BeHe₂⁷⁺ as an equilateral triangle: a two-sided bound from Temple's inequality, with the next level bounded by Sturmians

An electron moves around these fixed nuclei, with positions (x, y, z) in bohr:
  1: charge 4 at (0.139, 0, 0)
  2: charge 2 at (−0.554, 0.4, 0)
  3: charge 2 at (−0.554, −0.4, 0)
E is the ground-state energy. In atomic units, without the constant repulsion between the nuclei, H = −∇²/2 + V, where V is the sum over the nuclei of −(charge)/(distance from the nucleus). Write Δ for ∇².
A variational calculation with many Gaussians gives E ≈ −13.274 (computed). It guides the search, but the proof does not rely on it. The task is to bound E from both sides, without a basis set. Proved bounds are rounded outwards at each step, and the window comes from the printed bounds.

Let E₁ be the next level among states that are even in y and z, as the lowest one is. On these states (H − E)(H − E₁) ≥ 0, as no level lies between. For a trial state with mean ⟨H⟩ < E₁ and variance σ² = ⟨H²⟩ − ⟨H⟩², that gives
  ⟨H⟩ − σ²/(E₁ − ⟨H⟩) ≤ E ≤ ⟨H⟩ (Temple's inequality).
E₁ may be replaced by a proved lower bound that is still above ⟨H⟩, but not by a variational estimate, which is too high. So first bound E₁ from below.

Let T = (k² − ∇²)/2. By the Birman–Schwinger principle, H has as many levels below −k²/2 as −kT⁻¹V has eigenvalues above k. For one nucleus of charge Z, that operator's eigenvalues are Z/n, and its eigenfunctions are the Sturmians of shell n, which are hydrogen-like orbitals that all have the exponent k. Keep the shells n ≤ N on each nucleus, and raise its other eigenvalues to Z/(N + 1). In the inner product ⟨f|T|g⟩, that gives
  −kT⁻¹V ≤ C + F,
where the number C is the sum of Z/(N + 1) over the nuclei, and F is the sum of Z(1/n − 1/(N + 1)) times the projection on each shell that is kept. F has finite rank, so its eigenvalues are those of a small matrix of the Sturmians' overlaps. These are polynomials times exponentials, such as (1 + kR) exp(−kR) for two 1s Sturmians a distance R apart. If C plus F's second largest eigenvalue on these states is at most k, then E₁ ≥ −k²/2. Each step tries one more shell on each group of nuclei, up to N = 3, and keeps the best if it gains enough. Here are the smallest such k, rounded up, as shells are added, where N is listed for the groups of nuclei {1} and {2, 3}:
  N | size of the matrix | C | k | F's two largest eigenvalues | −k²/2, rounded down
  1, 1 | 2 | 4.000 | 5.06 | 2.033, 1.055 | −12.9
  2, 1 | 4 | 3.333 | 4.64 | 2.713, 1.298 | −10.8 (kept)
  1, 2 | 5 | 3.333 | 4.74 | 2.211, 1.403 | −11.3
  3, 1 | 8 | 3.000 | 4.58 | 3.048, 1.569 | −10.5
  2, 2 | 7 | 2.667 | 4.36 | 2.932, 1.687 | −9.6 (kept)
  3, 2 | 11 | 2.333 | 4.31 | 3.275, 1.970 | −9.3
  2, 3 | 13 | 2.333 | 4.25 | 3.195, 1.906 | −9.1 (kept)
One more step, not shown, raises the bound by less than 5% of its distance from the computed E, so it is not kept. At k = 4.25, the condition was verified in interval arithmetic, which proves E₁ ≥ −9.1.

Terms that are alike share a coefficient, and are written as sums:
  Σ is over all the nuclei
  Σ_A is over nucleus 1
  Σ_B is over nuclei 2 and 3
  Σ_K is over the pairs (1, 2) and (1, 3), 0.80 apart
  Σ_L is over the pair (2, 3), 0.80 apart
  Σ_T is over the triple (1, 2, 3)
Inside a sum, a, b and d are the electron's distances from the first, second and third nucleus. So |∇a| = 1 and Δa = 2/a, and c = ∇a·∇b is the cosine of the angle between the directions to the two nuclei. Also r² = x² + y² + z².

Now take ψ = P, with P a combination of Slater-like functions, so that Hψ = VP − ΔP/2. The variance is the mean square of Hψ/ψ − ⟨H⟩, the deviation of the local energy. The tables of regions show where that is large, but do not steer the search. Each round scans a fixed list of functions, with exponents and constants sized from the variational calculation, skipping any that are nearly combinations of those in use. Of the candidates that do not raise ⟨H⟩ too far, it keeps the one that gives the least σ². The others shown are sampled afterwards, favouring a low σ² or ⟨H⟩ but leaving out near-ties with the one kept. These rounds are only computed, and the last state is then treated rigorously.

Using the computed E, draw an exponent at random near 0.9√(−2E), and round it. Start with equal orbitals on all the nuclei, P = Σ(exp(−4.7a)).
Then ⟨H⟩ ≈ −10.61 and σ² ≈ 86. Temple's correction is about 86/1.5 ≈ 57.

Round 1. The variance comes from these regions:
  region | probability | share of σ² | mean deviation there
  within 0.2 of nucleus 1 | 8% | 2% | −1.9
  within 0.2 of nucleus 2 or 3 | 16% | 85% | 13
  in between | 62% | 11% | −2.5
  over 0.5 from every nucleus | 14% | 2% | −3.2
Some of the candidates have these Laplacians:
  f = Σ_A(a exp(−4.7a)), Δf = Σ_A((2/a − 18.8 + 22.09a) exp(−4.7a)).
  f = exp(−6√(0.1 + r²)), Δf = (36r²/(0.1 + r²) + 6r²/((0.1 + r²)√(0.1 + r²)) − 18/√(0.1 + r²)) exp(−6√(0.1 + r²)).
  f = Σ_K((b − a) exp(−4.7b)), Δf = Σ_K((−2/a + 2/b − 9.4(b − a)/b + 9.4(c − 1) + 22.09(b − a)) exp(−4.7b)).
  f = Σ_K(exp(−3.76a − 0.94b)), Δf = Σ_K((−7.52/a − 1.88/b + 0.8836(17 + 8c)) exp(−3.76a − 0.94b)).
With the coefficients that minimize σ² for each of the 90 candidates, the results include:
  function | its coefficient | ⟨H⟩ | σ²
  Σ_A(a exp(−4.7a)) | 3.5 | −11.876 | 51.0
  exp(−6√(0.1 + r²)) | 7.5 | −12.561 | 39.2
  Σ_K((b − a) exp(−4.7b)) | 0.89 | −12.795 | 7.68
  Σ_K(exp(−3.76a − 0.94b)) | 15 | −13.245 | 1.14
Keep Σ_K(exp(−3.76a − 0.94b)). Rounded, P = Σ(exp(−4.7a)) + 15 Σ_K(exp(−3.76a − 0.94b)).
Then ⟨H⟩ ≈ −13.24 and σ² ≈ 1.1. Temple's correction is about 1.1/4.1 ≈ 0.27.

Round 2. The variance comes from these regions:
  region | probability | share of σ² | mean deviation there
  within 0.2 of nucleus 1 | 20% | 52% | −0.3
  within 0.2 of nucleus 2 or 3 | 1% | 9% | −0.1
  in between | 64% | 38% | 0.1
  over 0.5 from every nucleus | 15% | 1% | −0.05
Some of the candidates have these Laplacians:
  f = z² exp(−6√(0.3 + r²)), Δf = (2 + 36r²z²/(0.3 + r²) + 6r²z²/((0.3 + r²)√(0.3 + r²)) − 42z²/√(0.3 + r²)) exp(−6√(0.3 + r²)).
  f = Σ_K((a − b)² exp(−2.35a − 2.35b)), Δf = Σ_K((4(a − b)/a − 4.7(a − b)²/a − 4(a − b)/b − 4.7(a − b)²/b + 4(1 − c) + 11.045(1 + c)(a − b)²) exp(−2.35a − 2.35b)).
  f = Σ_B(a exp(−6a)), Δf = Σ_B((2/a − 24 + 36a) exp(−6a)).
  f = Σ_K(b exp(−4.7a)), Δf = Σ_K((2/b − 9.4b/a + 22.09b − 9.4c) exp(−4.7a)).
  f = Σ_L((a² − b²) exp(−6a) + (b² − a²) exp(−6b)), Δf = Σ_L((−36a + 12b²/a + 36a² − 36b² + 24bc) exp(−6a) + (12a²/b − 36b − 36a² + 24ac + 36b²) exp(−6b)).
  f = Σ_A(exp(−4.7a)/(1 + a)), Δf = Σ_A((−9.4/(a(1 + a)) + 22.09/(1 + a) − 2/(a(1 + a)²) + 9.4/(1 + a)² + 2/(1 + a)³) exp(−4.7a)).
With the coefficients that minimize σ² for each of the 89 candidates, the results include:
  function | its coefficient | ⟨H⟩ | σ²
  z² exp(−6√(0.3 + r²)) | no gain (meaning under about 1%)
  Σ_K((b − a) exp(−4.7b)) | 0.75 | −13.256 | 0.463
  Σ_K((a − b)² exp(−2.35a − 2.35b)) | 12 | −13.239 | 1.05
  Σ_B(a exp(−6a)) | 1.8 | −13.250 | 0.903
  Σ_K(b exp(−4.7a)) | 2.7 | −13.232 | 0.350
  Σ_L((a² − b²) exp(−6a) + (b² − a²) exp(−6b)) | 0.76 | −13.259 | 0.687
  Σ_A(exp(−4.7a)/(1 + a)) | 2.0 | −13.241 | 0.726
Keep Σ_K(b exp(−4.7a)). Rounded, P = Σ(exp(−4.7a)) + 17 Σ_K(exp(−3.76a − 0.94b)) + 3 Σ_K(b exp(−4.7a)).
Then ⟨H⟩ ≈ −13.227 and σ² ≈ 0.36. Temple's correction is about 0.36/4.1 ≈ 0.088.

Round 3. The variance comes from these regions:
  region | probability | share of σ² | mean deviation there
  within 0.2 of nucleus 1 | 21% | 7% | 0.19
  within 0.2 of nucleus 2 or 3 | 1% | 15% | −1.6
  in between | 62% | 65% | −0.1
  over 0.5 from every nucleus | 16% | 13% | 0.2
Some of the candidates have these Laplacians:
  f = Σ_L((a + b) exp(−2.35a − 2.35b)), Δf = Σ_L((2/a − 4.7(a + b)/a + 2/b − 4.7(a + b)/b − 9.4(1 + c) + 11.045(1 + c)(a + b)) exp(−2.35a − 2.35b)).
  f = Σ_A(exp(−15a)), Δf = Σ_A((225 − 30/a) exp(−15a)).
  f = Σ_L((a − b) exp(−4.7a) + (b − a) exp(−4.7b)), Δf = Σ_L((2/a − 9.4(a − b)/a − 2/b + 9.4(c − 1) + 22.09(a − b)) exp(−4.7a) + (−2/a + 2/b − 9.4(b − a)/b + 9.4(c − 1) + 22.09(b − a)) exp(−4.7b)).
With the coefficients that minimize σ² for each of the 88 candidates, the results include:
  function | its coefficient | ⟨H⟩ | σ²
  z² exp(−6√(0.3 + r²)) | no gain
  Σ_L((a + b) exp(−2.35a − 2.35b)) | 3.8 | −13.2572 | 0.223
  Σ_K((b − a) exp(−4.7b)) | 0.70 | −13.2649 | 0.129
  Σ_K((a − b)² exp(−2.35a − 2.35b)) | −3.9 | −13.2436 | 0.279
  Σ_A(exp(−15a)) | no gain
  Σ_L((a − b) exp(−4.7a) + (b − a) exp(−4.7b)) | 0.65 | −13.2642 | 0.165
  Σ_T(exp(−1.6a − 1.6b − 1.6d)) | 10 | −13.2637 | 0.118
Keep Σ_T(exp(−1.6a − 1.6b − 1.6d)). Rounded, P = Σ(exp(−4.7a)) + 15 Σ_K(exp(−3.76a − 0.94b)) + 3.7 Σ_K(b exp(−4.7a)) + 10 Σ_T(exp(−1.6a − 1.6b − 1.6d)).
Then ⟨H⟩ ≈ −13.264 and σ² ≈ 0.12. Temple's correction is about 0.12/4.2 ≈ 0.029.

Round 4. The variance comes from these regions:
  region | probability | share of σ² | mean deviation there
  within 0.2 of nucleus 1 | 19% | 19% | −0.25
  within 0.2 of nucleus 2 or 3 | 1% | 11% | −0.4
  in between | 63% | 32% | within ±0.005
  over 0.5 from every nucleus | 17% | 38% | 0.3
Some of the candidates have these Laplacians:
  f = Σ_K(exp(−3a − 3b)), Δf = Σ_K((−6/a − 6/b + 18 + 18c) exp(−3a − 3b)).
  f = Σ_K(ab exp(−2.35a − 2.35b)), Δf = Σ_K((2a/b + 2b/a − 4.7a(2 + c) − 4.7b(2 + c) + 2c + 11.045ab(1 + c)) exp(−2.35a − 2.35b)).
  f = Σ_L(ab exp(−3a − 3b)), Δf = Σ_L((2a/b + 2b/a − 6a(2 + c) − 6b(2 + c) + 2c + 18ab(1 + c)) exp(−3a − 3b)).
  f = Σ_K(b² exp(−4.7a)), Δf = Σ_K((6 − 9.4b²/a + 22.09b² − 18.8bc) exp(−4.7a)).
  f = Σ_K((a − b) exp(−4.7a)), Δf = Σ_K((2/a − 9.4(a − b)/a − 2/b + 9.4(c − 1) + 22.09(a − b)) exp(−4.7a)).
With the coefficients that minimize σ² for each of the 87 candidates, the results include:
  function | its coefficient | ⟨H⟩ | σ²
  Σ_L(exp(−4.7b)/(1 + a) + exp(−4.7a)/(1 + b)) | −1.1 | −13.2672 | 0.0933
  Σ_K(exp(−3a − 3b)) | 2.4 | −13.2634 | 0.112
  Σ_K(ab exp(−2.35a − 2.35b)) | −3.0 | −13.2649 | 0.0924
  Σ_L(ab exp(−3a − 3b)) | 5.8 | −13.2651 | 0.112
  Σ_K(b² exp(−4.7a)) | −2.7 | −13.2722 | 0.0367
  Σ_K((a − b) exp(−4.7a)) | −1.1 | −13.2703 | 0.0620
Keep Σ_K(b² exp(−4.7a)). Rounded, P = Σ(exp(−4.7a)) + 14 Σ_K(exp(−3.76a − 0.94b)) + 7 Σ_K(b exp(−4.7a)) + 14 Σ_T(exp(−1.6a − 1.6b − 1.6d)) − 2.7 Σ_K(b² exp(−4.7a)).
Then ⟨H⟩ ≈ −13.2723 and σ² ≈ 0.037. Temple's correction is about 0.037/4.2 ≈ 0.0088.
One more round finds a smaller σ², but it is below the search's preset floor on σ², so that state is not kept, and the search stops.

For the last state kept, integration with interval arithmetic on boxes, with separate bounds at the nuclei and far away, gives −13.27301 ≤ ⟨H⟩ ≤ −13.27155 and σ² ≤ 0.0373. Temple's correction is at most 0.0373/4.17 ≤ 0.00895, which proves −13.28196 ≤ E ≤ −13.27155, a window of 0.010.